Blume–Emery–Griffiths model on the bcc lattice, with J₁, J₂, J₄, K₁, h and D

The infinite bcc lattice consists of the integer points (x, y, z) with all three coordinates even or all odd, with metric R² = x² + y² + z². Each site has a spin S = 0 or ±1, and H = Σ J SᵢSⱼ + Σ K Sᵢ²Sⱼ² + Σ D Sᵢ² − Σ h Sᵢ, counting each pair once, with couplings labelled by symmetry class.

class | R² | example | pairs per site
1 | 3 | (0,0,0) to (1,1,1) | 4
2 | 4 | (0,0,0) to (2,0,0) | 3
4 | 11 | (0,0,0) to (3,1,1) | 12

Bound the ground-state energy per site, E₀, for (J₁, J₂, J₄, K₁, h, D) = (4, 3, 2, 3, 31, 20), (6, 1, 1, −1, 72, 4), (−5, −4, 2, 5, 10, −1) and (3, 2, −1, −1, 4, 12).

With spatial averages M = ⟨S⟩, Q = ⟨S²⟩, C = ⟨SᵢSⱼ⟩ and X = ⟨Sᵢ²Sⱼ²⟩, the energy per site is E = 4J₁C₁ + 3J₂C₂ + 12J₄C₄ + 4K₁X₁ − hM + DQ. An inequality that holds in every state of a small cluster can be averaged over all the cluster's symmetry images. That makes it a linear constraint on these moments in any configuration, periodic or not. Below, a, b, c, … are the values on a cluster's sites, in order, and brackets give the classes of their pairs. Each step adds a constraint that the last optimum violates, and minimizes E again. The steps were picked from a wider search, with the final certificate known.

For (4, 3, 2, 3, 31, 20), E = −31M + 20Q + 16C₁ + 9C₂ + 24C₄ + 12X₁. Term by term, E ≥ −80 at the moments (M, Q, C₁, C₂, C₄, X₁) = (1, 0, −1, −1, −1, 0).
On the site a (0,0,0), the integer N = a has ⟨N⟩ = M and ⟨N²⟩ = Q, so N(N−1) ≥ 0 gives L₁ = −M + Q ≥ 0. It was −1 at the last optimum; now linear programming gives E ≥ −60 at (1, 1, −1, −1, −1, 0).
On (0,0,0), (3,1,1) [in class 4], (a+b)(a+b−1) ≥ 0 gives L₂ = −M + Q + C₄ ≥ 0. It was −1; now E ≥ −36 at (1, 1, −1, −1, 0, 0).
On (0,0,0), (2,0,0) [in class 2], (a+b)(a+b−1) ≥ 0 gives L₃ = −M + Q + C₂ ≥ 0. It was −1; now E ≥ −29 at (0, 1, −1, −1, −1, 0).
On (0,0,0), (1,1,1) [in class 1], ab + a²b² ≥ 0 in all 3² states, so L₄ = C₁ + X₁ ≥ 0. It was −1; now E ≥ −17 at (0, 1, −1, −1, −1, 1).
On the triangle a (0,0,0), b (0,2,0), c (3,1,1) [ab in class 2; ac, bc in 4], (a+b+c)(a+b+c−1) ≥ 0 gives L₅ = −3M + 3Q + 2C₂ + 4C₄ ≥ 0. It was −3; now E ≥ −15 at (1, 1, −1, 0, 0, 1).
On the sites of L₄, (a+b)(a+b−1) ≥ 0 gives L₆ = −M + Q + C₁ ≥ 0. It was −1; now E ≥ −11 at (1, 1, 0, 0, 0, 0).
On the sites of L₂, −a − b + ab ≥ −1 in all 3² states, so L₇ = 1 − 2M + C₄ ≥ 0. It was −1; now E ≥ −11/2 at (1/2, 1/2, 0, 0, 0, 0).
On the tetrahedron a (3,1,−1), b (0,0,0), c (0,2,0), d (3,1,1) [ad, bc in 2; ab, ac, bd, cd in 4], N = a+b+c+d has ⟨N⟩ = 4M and ⟨N²⟩ = 4Q + 4C₂ + 8C₄, so (N−1)(N−2) ≥ 0 gives L₈ = 1 − 6M + 2Q + 2C₂ + 4C₄ ≥ 0. It was −1; now E ≥ −7/2 at (0, 1, −1, 1/2, −1, 1).
On the tetrahedron a (0,0,0), b (2,0,0), c (1,−1,1), d (1,1,1) [ac, ad, bc, bd in 1; ab, cd in 2], N = a+b+c+d has ⟨N⟩ = 4M and ⟨N²⟩ = 4Q + 8C₁ + 4C₂, so N(N−1) ≥ 0 gives L₉ = −M + Q + 2C₁ + C₂ ≥ 0. It was −1/2; now E ≥ −11/4 at (1/4, 1/4, 0, 0, 0, 0).
The certificate is E + 11/4 = (31/3)L₂ + (35/3)L₄ + (2/3)L₅ + (11/4)L₈ + (13/6)L₉ + (1/3)X₁, in which no term is negative. From above, a search of periodic cells suggests S = +1 where x + y + z ≡ 0 mod 4; otherwise S = 0 (4-site cell). Per cell SᵢSⱼ sums to 0 over 16, 0 over 12 and 0 over 48 pairs, which matches the optimum, so E₀ = −11/4.
Relative to the ordering energy (a uniformly random configuration’s energy minus this one’s), 56/3 + 11/4 = 257/12, the gap went 361%, 267%, 155%, 123%, 67%, 57%, 39%, 13%, 3.5%, 0, and dropping one constraint reopens it to 14% (L₂), 41% (L₄), 9.3% (L₅), 13% (L₈) or 3.5% (L₉). For general couplings the multipliers are (h + 3D − 12J₂ − 12J₄)/3 on L₂, (12J₁ − 6J₂ + 48J₄ − h − 3D)/3 on L₄, (3J₂ + 12J₄ − h)/3 on L₅, (h − D)/4 on L₈, (6J₂ − 48J₄ + h + 3D)/6 on L₉ and (6J₂ + 12K₁ + h + 3D − 12J₁ − 48J₄)/3 on X₁. Varying h alone, the proof holds for 30 ≤ h ≤ 33.

For (6, 1, 1, −1, 72, 4), E = −72M + 4Q + 24C₁ + 3C₂ + 12C₄ − 4X₁. With L₁ to L₉, E ≥ −60 at (1, 1, 0, 0, 1, 1).
On the sites of L₄, −a − b + a² + b² + ab − a²b² ≥ 0 in all 3² states, so L₁₀ = −2M + 2Q + C₁ − X₁ ≥ 0. It was −1; now E ≥ −56 at (1, 1, 0, 0, 1, 0).
On the sites of L₄, −a² − b² + a²b² ≥ −1 in all 3² states, so L₁₁ = 1 − 2Q + X₁ ≥ 0. It was −1; now E ≥ −147/4 at (3/4, 1, 1/2, −1/4, 1/2, 1).
On the sites of L₃, −a − b + ab ≥ −1 in all 3² states, so L₁₂ = 1 − 2M + C₂ ≥ 0. It was −3/4; now E ≥ −36 at (1/2, 1, 0, 0, 0, 1).
The certificate is E + 36 = 8L₇ + L₈ + 24L₁₀ + 20L₁₁ + L₁₂ + 6(1 − Q). Take S = −1 where x + y + z ≡ 0 mod 4; otherwise S = +1 (4-site cell). Per cell SᵢSⱼ sums to 0 over 16, 0 over 12 and 0 over 48 pairs, which matches the optimum, so E₀ = −36.
Relative to the ordering energy, 8/9 + 36 = 332/9, the gap went 65%, 54%, 2.0%, 0, and dropping one constraint reopens it to 16% (L₇), 1.6% (L₈), 57% (L₁₀), 46% (L₁₁) or 2.0% (L₁₂). As C₂ = −(4/3)L₇ + (1/3)L₈ + (1/3)L₁₂ + (2/3)(1 − Q), any configuration within ε of E₀ has −(1/6)ε ≤ C₂ ≤ (1/3)ε.

For (−5, −4, 2, 5, 10, −1), E = −10M − Q − 20C₁ − 12C₂ + 24C₄ + 20X₁. With L₁ to L₁₂, E ≥ −103/2 at (−1/2, 1/2, 1, 1, −1, 0).
On the sites of L₄, −ab + a²b² ≥ 0 in all 3² states, so L₁₃ = −C₁ + X₁ ≥ 0. It was −1; now E ≥ −37 at (0, 1, 1, 1, −1, 1).
On the parallelogram a (0,0,0), b (2,0,0), c (−1,1,1), d (1,1,1), add these lines, whose means follow the arrows:
  b² + c² − (a² + d²) → 0
  −(ac + bd) → −2C₁
  −(ab + cd) → −2C₂
  3bc → 3C₄
  a²c² + a²d² + b²d² → 3X₁
Over 3⁴ states the least sum is −1, so L₁₄ = 1 − 2C₁ − 2C₂ + 3C₄ + 3X₁ ≥ 0. It was −3; now E ≥ −37/2 at (1/4, 1, 1, 1/4, −1/2, 1).
On a (0,0,0), b (2,0,0), c (0,2,0), d (1,−1,1), e (1,1,1), f (3,1,1) [ad, ae, bd, be, bf, ce in 1; ab, ac, de, ef in 2; bc, df in a further class 3, with R² = 8; af, cd, cf in 4], N = a−b+2c+d−e+2f has ⟨N⟩ = 4M and ⟨N²⟩ = 12Q − 8C₁ − 4C₂ + 16C₄, so (N−1)(N−2) ≥ 0 gives L₁₅ = 1 − 6M + 6Q − 4C₁ − 2C₂ + 8C₄ ≥ 0. It was −3; now E ≥ −44/3 at (1/6, 1, 1, 1, 0, 1).
On the sites of L₁₅, N = a−b+c+d−e+f has ⟨N⟩ = 2M and ⟨N²⟩ = 6Q − 4C₁ − 4C₂ + 6C₄, so N(N−1) ≥ 0 gives L₁₆ = −M + 3Q − 2C₁ − 2C₂ + 3C₄ ≥ 0. It was −7/6; now E ≥ −23/2 at (1/2, 1/2, 0, 1/2, 0, 0).
The certificate is E + 23/2 = (1/20)L₁ + (33/4)L₁₁ + (28/5)L₁₃ + (41/20)L₁₄ + (6/5)L₁₅ + (11/4)L₁₆. Take S = +1 where x ≡ 0 mod 2; otherwise S = 0 (2-site cell). Per cell SᵢSⱼ sums to 0 over 8, 3 over 6 and 0 over 24 pairs, which matches the optimum, so E₀ = −23/2.
Relative to the ordering energy, 74/9 + 23/2 = 355/18, the gap went 203%, 129%, 35%, 16%, 0, and dropping one constraint reopens it to 20% (L₁₁), 28% (L₁₃), 3.4% (L₁₄), 1.2% (L₁₅) or 16% (L₁₆). Dropping just L₁ costs nothing. The simpler choice of S = 0 everywhere has moments (0, 0, 0, 0, 0, 0), so the certificate's nonzero terms are L₁₁ = 1, L₁₄ = 1 and L₁₅ = 1, and it lies (33/4)·1 + (41/20)·1 + (6/5)·1 = 23/2 above the lower bound.

For (3, 2, −1, −1, 4, 12), E = −4M + 12Q + 12C₁ + 6C₂ − 12C₄ − 4X₁. With L₁ to L₁₆, E ≥ −18 at (−1, 0, −1, 1, 1, 1).
On the sites of L₄, (a+b)(a+b+1) ≥ 0 gives L₁₇ = M + Q + C₁ ≥ 0. It was −2; now E ≥ −15 at (−1/4, 1/4, 0, −1/2, 1, 1).
On the sites of L₄, a² + b² − 2a²b² ≥ 0 in all 3² states, so L₁₈ = Q − X₁ ≥ 0. It was −3/4; now E ≥ −12 at (0, 0, 0, 0, 1, 0).
On a (0,0,0), b (2,0,0), c (−1,1,1), d (1,1,1), e (1,3,1), f (0,0,2), add:
  5d² + 3(a² + f²) + 2c² + b² → 14Q
  4(ad + df) + 2(ac + bd + cf) → 14C₁
  4af + 2(ab + cd) − 4de → 4C₂
  −2be − 4(ae + ef) → −10C₄
  −(b²d² + d²f²) − 2c²f² − 3a²d² → −7X₁
  2bf − 2ce → 0, in class 3
Over 3⁶ states the least sum is −1, so L₁₉ = 1 + 14Q + 14C₁ + 4C₂ − 10C₄ − 7X₁ ≥ 0. It was −9; now E ≥ −6 at (5/9, 5/9, 1/9, 1/9, 1, 1/9).
On the sites of L₁₉, add:
  2e − 2(a + b + c + d + f) → −8M
  3d² + 2f² + a² + b² + c² → 8Q
  2(ac + ad + bd + cf + df) → 10C₁
  2(ab + af + cd) − 2de → 4C₂
  2bc − 2(ae + be + ef) → −4C₄
  −(a²d² + b²d² + c²f² + d²f²) → −4X₁
  2bf − 2ce → 0, in class 3
Over 3⁶ states the least sum is −2, so L₂₀ = 1 − 4M + 4Q + 5C₁ + 2C₂ − 2C₄ − 2X₁ ≥ 0. It was −4/9, but (2/5, 3/5, 1/5, −1/5, 1, 1/5) still reaches −6.
On a (1,1,−1), b (0,0,0), c (2,0,0), d (1,1,1), e (3,1,1), f (1,3,1), g (0,0,2) [ab, ac, bd, cd, ce, dg in 1; ad, bc, bg, de, df in 2; ae, af, cg, ef in 3; ag, be, bf, cf, eg, fg in 4], N = a+2b+c+d−e−2f+g has ⟨N⟩ = 3M and ⟨N²⟩ = 13Q + 12C₁ + 4C₂ − 20C₄, so N(N−1) ≥ 0 gives L₂₁ = −3M + 13Q + 12C₁ + 4C₂ − 20C₄ ≥ 0. It was −59/5; now E ≥ −31/10 at (0, 1, 1/16, −1, 39/80, 1).
On a (−1,1,−1), b (1,1,−1), c (0,0,0), d (2,0,0), e (0,2,0), f (2,2,0), g (−1,1,1), k (1,1,1), add:
  −(a + d + f + g) − 2(b + c + e + k) → −12M
  9(a² + d² + f² + g²) + 2(b² + c² + e² + k²) → 44Q
  4(ac + ae + bc + bd + be + bf + cg + ck + dk + eg + ek + fk) → 48C₁
  18(ag + df) + 4(bk + ce) → 44C₂
  −16(ad + af + dg + fg) → −64C₄
Over 3⁸ states the least sum is 0, so L₂₂ = −3M + 11Q + 12C₁ + 11C₂ − 16C₄ ≥ 0. It was −141/20; now E ≥ −1136/829 at (187/829, 1, −193/829, 10/829, 397/829, 1).
The certificate is E + 1136/829 = (584/829)L₁₈ + (178/829)L₁₉ + (528/829)L₂₀ + (518/2487)L₂₁ + (686/2487)L₂₂ + (430/829)(1 − X₁). Take S = 0 everywhere. Per cell SᵢSⱼ sums to 0 over 4, 0 over 3 and 0 over 12 pairs, and the moments are (0, 0, 0, 0, 0, 0), so −1136/829 ≤ E₀ ≤ 0. The gap, (178/829)·1 + (528/829)·1 + (430/829)·1 = 1136/829, comes from L₁₉ = 1, L₂₀ = 1 and 1 − X₁ = 1. The search did not close it.
Relative to the ordering energy, 56/9, the gap went 289%, 241%, 193%, 96%, 96%, 50%, 22%, and dropping one constraint widens it to 25% (L₁₈), 34% (L₁₉), 28% (L₂₀), 42% (L₂₁) or 50% (L₂₂).

The searches whose results were kept took 1 s.